Weighted clusters for the spin-1/2 XXZ model on the pendant-spin Shastry–Sutherland lattice, J = (1, 1, 1), Δ = 1.5

Spins 1/2 sit on the infinite Shastry–Sutherland lattice with one extra site hanging from every site. Its 2D cell has eight sites (A1 to A4, B1 to B4), and A2(−1,0) is A2 shifted by (−1,0) cells. Each cell's 14 bonds form three symmetry classes:
class 1, J₁ = 1: A1–A2, A1–A2(−1,0), A1–A4, A1–A4(0,1), A2–A3, A2–A3(0,1), A3–A4, A3–A4(1,0) (making a connected net)
class 2, J₂ = 1: A1–A3(−1,1), A2–A4 (making dimers)
class 3, J₃ = 1: A1–B4, A2–B3, A3–B1, A4–B2 (to the pendant sites, making dimers)
H = Σ J (SˣᵢSˣⱼ + SʸᵢSʸⱼ + Δ SᶻᵢSᶻⱼ) counts each bond once, with Δ = 1.5 and ħ = 1. Bound the ground-state energy per site, e.

Bounds are rounded outwards (lower ones down, upper ones up). Gaps and percentages come from the printed numbers.

Let t₁, t₂, t₃ be the means of ⟨SˣSˣ + SʸSʸ⟩ over each class and z₁, z₂, z₃ those of ⟨SᶻSᶻ⟩ over each class. Then e = t₁ + 0.25 t₂ + 0.5 t₃ + 1.5 z₁ + 0.375 z₂ + 0.75 z₃. One bond splits by its total Sᶻ, with levels −0.875, 0.125, 0.375. Term by term, e ≥ −(7/4) × 0.875 > −1.5313.

Any state bounds e from above. These repeat a unit along the given cell vectors, perhaps with commuting or disjoint gates on top, so that interval arithmetic can evaluate them on the infinite lattice.
optimized unit | repeated by | e ≤
eight unentangled spins | (1,0) (0,1) | −0.4687
eight spins with 14 commuting gates exp(−iθSᶻSᶻ), one a bond, in local axes | (1,0) (0,1) | −0.5641
one 16-site cluster | (1,0) (0,2) | −0.5558
one 16-site cluster joined by two 4-site gates | (1,0) (0,2) | −0.5713

For Anderson's cluster bound, spread one cell's total couplings, 8 for t₁, 2 for t₂, 4 for t₃, 12 for z₁, 3 for z₂ and 6 for z₃, over the matching terms in a cluster, to make an operator W. Averaged over its symmetry copies, ⟨W⟩ = 8e in the ground state, so e ≥ λ/8 for its lowest eigenvalue λ. The weights can be tuned, and other terms added with weights that cancel over equivalent places, since neither changes that average. These are six of 50 clusters tried with tuned weights, each the best trade-off of bound and simplicity in its size range, except V, picked as a weaker contrast:
I, A1 with five of its six neighbours: A1, B4, A2, A4, A2(−1,0), A4(0,1)
II, A1 with its six neighbours: A1, A3(−1,1), B4, A2(−1,0), A4(0,1), A2, A4
III, A1 with its six neighbours and three further sites: A1, A3(−1,1), B4, A2, A4, A3, A2(−1,0), A4(0,1), B2(0,1), B3(−1,0)
IV, a class-2 bond with its eight neighbours and two further sites: A1, A3(−1,1), A2(−1,0), A4(0,1), B4, B1(−1,1), B2(0,1), B3(−1,0), A2, A4, A2(−1,1), A4(−1,1)
V, a class-1 square with eight of its twelve neighbours: A1, A2, A3(0,1), A4(0,1), A4, A1(1,0), A2(0,1), A3(−1,1), B3, B4, B1(0,1), B2(0,1)
VI, a class-2 bond with its eight neighbours and four further sites: A1, A3(−1,1), A2(−1,0), A4(0,1), B4, B1(−1,1), A2, A4, A2(−1,1), A4(−1,1), A3, A1(−1,1), B2(0,1), B3(−1,0)

The table has certified lower bounds on e, with the number of free weights in brackets. The gap is from a row's best bound to the best trial state's energy, relative to that energy's magnitude, 0.5713.
cluster | sites | bonds by class | equal weights | tuned weights | added pair terms | added four-site terms | gap | seconds
I | 6 | 4+1+1 | −0.7539 | −0.6573 (2) | none free | none free | 15% | 0.3
II | 7 | 6+2+1 | −0.7617 | −0.6067 (6) | none free | −0.6066 (7) | 6.2% | 0.2
III | 10 | 8+2+3 | −0.6739 | −0.5977 (10) | −0.5922 (18) | not run | 3.7% | 1
IV | 12 | 8+3+4 | −0.6475 | −0.5944 (6) | −0.5911 (8) | not run | 3.5% | 2
V | 12 | 8+4+4 | −0.6308 | −0.6075 (2) | −0.6043 (6) | not run | 5.8% | 1
VI | 14 | 12+3+4 | −0.6805 | −0.5942 (8) | −0.5875 (14) | not run | 2.8% | 9
On VI, tuned weights close 79% of the gap from −0.6805 and added pair terms 6.1%. The 10 sites of III beat the 12 of V by 0.0121.

Number the sites of IV from 1 to 12. Each row's terms share its weight evenly.
for | terms | equal weight | mean in a ground state of that W | tuned weight
t₁ | 1–3, 1–4, 2–3, 2–4 | 4 | −0.119 | 4.91
t₁ | 1–9, 1–10, 2–11, 2–12 | 4 | 0.000 | 3.09
t₂ | 1–2 | 2/3 | 0.008 | 1.68
t₂ | 9–10, 11–12 | 4/3 | −0.500 | 0.32
t₃ | 1–5, 2–6 | 2 | −0.416 | 2.94
t₃ | 3–8, 4–7 | 2 | −0.405 | 1.06
z₁ | 1–3, 1–4, 2–3, 2–4 | 6 | −0.095 | 5.2
z₁ | 1–9, 1–10, 2–11, 2–12 | 6 | 0.000 | 6.8
z₂ | 1–2 | 1 | 0.035 | 0.95
z₂ | 9–10, 11–12 | 2 | −0.250 | 2.05
z₃ | 1–5, 2–6 | 3 | −0.227 | 5.58
z₃ | 3–8, 4–7 | 3 | −0.227 | 0.42
Equal weights let z₁ be −0.095 on 1–3 but 0.000 on the equivalent 1–9. Tuning gives these two terms the weights 1.3 and 1.7, and both means become −0.141 in a mixture of the tuned W's lowest states. For total Sᶻ = 0, 1, 2, 3, 4, W's lowest levels are −4.7561, −4.7322, −4.7550, −4.6005, −4.4134, and no other sector goes below the least of them. With these rounded weights, interval Cholesky factorization proves W ≥ −4.7562, so e ≥ −0.5946. The table's −0.5944 comes from a separate certificate, with the weights tuned to seven decimals.

That optimum still tells apart operators that the lattice makes equivalent. Added terms equalize the set below, the best of up to four tried, using one of the two further free weights.
added terms | mean beforehand | weight
Sᶻ₁Sᶻ₇, Sᶻ₁Sᶻ₈, Sᶻ₂Sᶻ₇, Sᶻ₂Sᶻ₈ | 0.127 | −2.7
Sᶻ₅Sᶻ₉, Sᶻ₅Sᶻ₁₀, Sᶻ₆Sᶻ₁₁, Sᶻ₆Sᶻ₁₂ | 0.144 | 2.7
The twelve earlier weights are now 5.02, 2.98, 1.56, 0.44, 2.54, 1.46, 3.97, 8.03, 1.68, 1.32, 6.5, −0.5. With this rounding, W ≥ −4.7296, so e ≥ −0.5912, a gain of 0.0034. The table's −0.5911 comes from a separate certificate, with all eight free weights tuned to seven decimals.

The best lower bound is the table's entry for VI with added pair terms, whose certificate isn't printed. So −0.5875 ≤ e ≤ −0.5713, which is 0.1026 to 0.1188 below the unentangled state's −0.4687. Diagonalizing 16 sites with periods (1,1) (1,−1) gives an uncertified −0.5747.
uncertified mean | optimum of cluster VI | best trial state | difference × coefficient in e
t₁ | −0.1119 | −0.0872 | 0.0247
t₂ | 0.0038 | 0.0098 | 0.0015
t₃ | −0.2943 | −0.2192 | 0.0376
z₁ | −0.1352 | −0.1775 | −0.0635
z₂ | 0.0915 | 0.1671 | 0.0284
z₃ | −0.2144 | −0.2313 | −0.0127
The last column adds up to 0.0160, which differs from cluster VI's gap of 0.0162 owing to rounding.

Retuning cluster IV, without added terms, at other values of Δ gives these bounds, beside some of its uncertified means:
Δ | e ≥ | z₁ | z₂ | z₃
0 | −0.3777 | −0.04 | 0.02 | −0.09
0.5 | −0.4282 | −0.05 | −0.003 | −0.13
1 | −0.4967 | −0.08 | 0.01 | −0.18
2 | −0.7164 | −0.19 | 0.17 | −0.23
2.5 | −0.8525 | −0.21 | 0.20 | −0.24
3.5 | −1.1431 | −0.23 | 0.23 | −0.24
Used as a trial state at another Δ, the original ground state has energy e + (z₁ + 0.25 z₂ + 0.5 z₃)(Δ − 1.5), which can't be below that row's bound. Since e ≤ −0.5713, Δ = 2.5 gives z₁ + 0.25 z₂ + 0.5 z₃ ≥ (−0.8525 + 0.5713)/1 ≥ −0.282 and Δ = 1 gives z₁ + 0.25 z₂ + 0.5 z₃ ≤ (−0.4967 + 0.5713)/(−0.5) ≤ −0.149.